Casimir bounds for a Heisenberg magnet on a sawtooth ring of five triangles

Site i has spin sᵢ and spin vector Sᵢ (ħ = 1). Enclose the lowest eigenvalue E₀ of
  (a) H = 3S₁·S₂ + S₁·S₃ + S₁·S₉ + 3S₁·S₁₀ + 3S₂·S₃ + 3S₃·S₄ + S₃·S₅ + 3S₄·S₅ + 3S₅·S₆ + S₅·S₇ + 3S₆·S₇ + 3S₇·S₈ + S₇·S₉ + 3S₈·S₉ + 3S₉·S₁₀, with all spins 1/2
  (b) H = S₁·S₂ + S₁·S₃ + 2S₁·S₉ + S₁·S₁₀ + S₂·S₃ + 2S₃·S₄ + S₃·S₅ + S₄·S₅ + S₅·S₆ + S₅·S₇ + 2S₆·S₇ + S₇·S₈ + S₇·S₉ + S₈·S₉ + S₉·S₁₀, with all spins 1/2

Bounds are rounded outwards (lower ones down, upper ones up). Percentages come from the rounded numbers as printed.

(a) Giving each term its own lowest eigenvalue, E₀ ≥ −105/4. Larger blocks can do better, and the addition of angular momenta solves some of them.

If the spins of two groups of sites add up to p ≥ q, the scalar product of their spin vectors is at least −q(p + 1). Allowing stars (a site with some of its neighbours), write H as the sum of the left sides in
  (1/2)S₁·(S₂ + S₃ + S₉ + S₁₀) ≥ −(1/2)·(1/2)·3 = −3/4
  (5/2)S₂·(S₁ + S₃) ≥ −(5/2)·(1/2)·2 = −5/2
  (1/2)S₃·(S₁ + S₂ + S₄ + S₅) ≥ −3/4
  (5/2)S₄·(S₃ + S₅) ≥ −5/2
  (1/2)S₅·(S₃ + S₄ + S₆ + S₇) ≥ −3/4
  (5/2)S₆·(S₅ + S₇) ≥ −5/2
  (1/2)S₇·(S₅ + S₆ + S₈ + S₉) ≥ −3/4
  (5/2)S₈·(S₇ + S₉) ≥ −5/2
  (1/2)S₉·(S₁ + S₇ + S₈ + S₁₀) ≥ −3/4
  (5/2)S₁₀·(S₁ + S₉) ≥ −5/2
The shared terms add up: 1/2 + 5/2 = 3 for S₁·S₂, S₁·S₁₀, S₃·S₄, S₅·S₆, S₇·S₈, S₉·S₁₀; 1/2 + 1/2 = 1 for S₁·S₃, S₁·S₉, S₃·S₅, S₅·S₇, S₇·S₉; 5/2 + 1/2 = 3 for S₂·S₃, S₄·S₅, S₆·S₇, S₈·S₉. So E₀ ≥ −65/4 = −16.25.

Over all pairs of a group with total spin S, Σ Sᵢ·Sⱼ = [S(S+1) − Σ sᵢ(sᵢ+1)]/2. Allowing fully connected groups, write H as the sum of the left sides in
  2S₁·(S₂ + S₁₀) ≥ −2·(1/2)·2 = −2
  2S₃·(S₂ + S₄) ≥ −2
  2S₅·(S₄ + S₆) ≥ −2
  2S₇·(S₆ + S₈) ≥ −2
  2S₉·(S₈ + S₁₀) ≥ −2
  S₁·S₂ + S₁·S₃ + S₂·S₃ ≥ (3/4 − 3·(3/4))/2 = −3/4
  S₁·S₉ + S₁·S₁₀ + S₉·S₁₀ ≥ −3/4
  S₃·S₄ + S₃·S₅ + S₄·S₅ ≥ −3/4
  S₅·S₆ + S₅·S₇ + S₆·S₇ ≥ −3/4
  S₇·S₈ + S₇·S₉ + S₈·S₉ ≥ −3/4
Here 2 + 1 = 3 for S₁·S₂, S₁·S₁₀, S₂·S₃, S₃·S₄, S₄·S₅, S₅·S₆, S₆·S₇, S₇·S₈, S₈·S₉, S₉·S₁₀. So E₀ ≥ −55/4 = −13.75.

For an upper bound, take 2a + 2b + c + d, where a = (1,2)(3,4)(5,6)(7,8)(9,10), b = (1,10)(2,3)(4,5)(6,7)(8,9), c = (1,2)(3,4)(5,10)(6,7)(8,9), d = (1,6)(2,3)(4,5)(7,8)(9,10) are products of singlets (↑↓ − ↓↑)/√2. Between two of them, Sᵢ·Sⱼ is −3/4 or 3/4 times the overlap if their bonds link i to j in an odd or even number of steps, and otherwise 0. So
  ⟨a|H|a⟩ = (3/4)(−3 − 3 − 3 − 3 − 3) = −45/4
  ⟨a|b⟩ = 1/16, ⟨a|H|b⟩ = (3/64)(−3 + 1 + 1 − 3 − 3 − 3 + 1 − 3 − 3 + 1 − 3 − 3 + 1 − 3 − 3) = −75/64
  ⟨a|c⟩ = 1/4, ⟨a|H|c⟩ = (3/16)(−3 − 3 − 3 + 1 − 3 − 3 + 1 − 3 − 3) = −57/16
  ⟨a|d⟩ = 1/4, ⟨a|H|d⟩ = (3/16)(−3 + 1 − 3 − 3 + 1 − 3 − 3 − 3 − 3) = −57/16
  ⟨b|H|b⟩ = (3/4)(−3 − 3 − 3 − 3 − 3) = −45/4
  ⟨b|c⟩ = 1/4, ⟨b|H|c⟩ = (3/16)(−3 + 1 − 3 − 3 − 3 + 1 − 3 − 3 − 3) = −57/16
  ⟨b|d⟩ = 1/4, ⟨b|H|d⟩ = (3/16)(1 − 3 − 3 − 3 − 3 − 3 + 1 − 3 − 3) = −57/16
  ⟨c|H|c⟩ = (3/4)(−3 − 3 − 3 − 3) = −9
  ⟨c|d⟩ = 1/16, ⟨c|H|d⟩ = (3/64)(−3 + 1 + 1 − 3 − 3 − 3 + 1 − 3 − 3 + 1 − 3 − 3 + 1 − 3 − 3) = −75/64
  ⟨d|H|d⟩ = (3/4)(−3 − 3 − 3 − 3) = −9
and ⟨H⟩ = [4·(−45/4) + 8·(−75/64) + 4·(−57/16) + 4·(−57/16) + 4·(−45/4) + 4·(−57/16) + 4·(−57/16) − 9 + 2·(−75/64) − 9]/[4 + 8·(1/16) + 4·(1/4) + 4·(1/4) + 4 + 4·(1/4) + 4·(1/4) + 1 + 2·(1/16) + 1] = −145/12 ≤ −12.0833.

Hence −13.75 ≤ E₀ ≤ −12.0833, a gap of 14% of the trial energy's depth below the spectrum's mean (at 0). Numerically (uncertified) E₀ ≈ −12.6270, so the lower bound has 67% of the slack.

(b) Term by term, E₀ ≥ −27/2.

Allowing stars, write H as the sum of the left sides in
  S₁·(S₂ + S₉ + S₁₀) ≥ −(1/2)·(5/2) = −5/4
  S₃·(S₁ + S₂ + S₄ + S₅) ≥ −(1/2)·3 = −3/2
  S₄·(S₃ + S₅) ≥ −(1/2)·2 = −1
  S₆·(S₅ + S₇) ≥ −1
  S₇·(S₅ + S₆ + S₈ + S₉) ≥ −3/2
  S₉·(S₁ + S₈ + S₁₀) ≥ −5/4
Here 1 + 1 = 2 for S₁·S₉, S₃·S₄, S₆·S₇. So E₀ ≥ −15/2 = −7.5.

Allowing fully connected groups, write H as the sum of the left sides in
  S₃·S₄ ≥ −(1/2)·(3/2) = −3/4
  S₇·(S₆ + S₈ + S₉) ≥ −5/4
  S₉·(S₁ + S₈) ≥ −1
  S₁·S₂ + S₁·S₃ + S₂·S₃ ≥ −3/4
  S₁·S₉ + S₁·S₁₀ + S₉·S₁₀ ≥ −3/4
  S₃·S₄ + S₃·S₅ + S₄·S₅ ≥ −3/4
  S₅·S₆ + S₅·S₇ + S₆·S₇ ≥ −3/4
Here 1 + 1 = 2 for S₃·S₄, S₆·S₇, S₁·S₉. So E₀ ≥ −6.

For an upper bound, take the state with
  S₂ + S₄ (spin 1) and S₃ + S₅ (spin 1) coupled to spin 0, with scalar product −2
  S₉ + S₁₀ (spin 1) and S₁ + S₈ (spin 1) coupled to spin 0, with scalar product −2
  the singlet S₆·S₇ = −3/4
In a group of sites at its largest spin p, Sᵢ acts as sᵢ/p times the group's spin, and an inner bond gives sᵢsⱼ. A bond between separate factors of the state gives ⟨Sᵢᶻ⟩⟨Sⱼᶻ⟩. This gives ⟨H⟩ = 2·(−1/2) − 1/2 − 1/2 + 2·(−1/2) + 1/4 − 1/2 + 2·(−3/4) − 1/2 + 1/4 = −5.

Hence −6 ≤ E₀ ≤ −5, a gap of 20% of the trial energy's depth below the spectrum's mean (at 0). Numerically E₀ ≈ −5.1905, so the lower bound has 81% of the slack.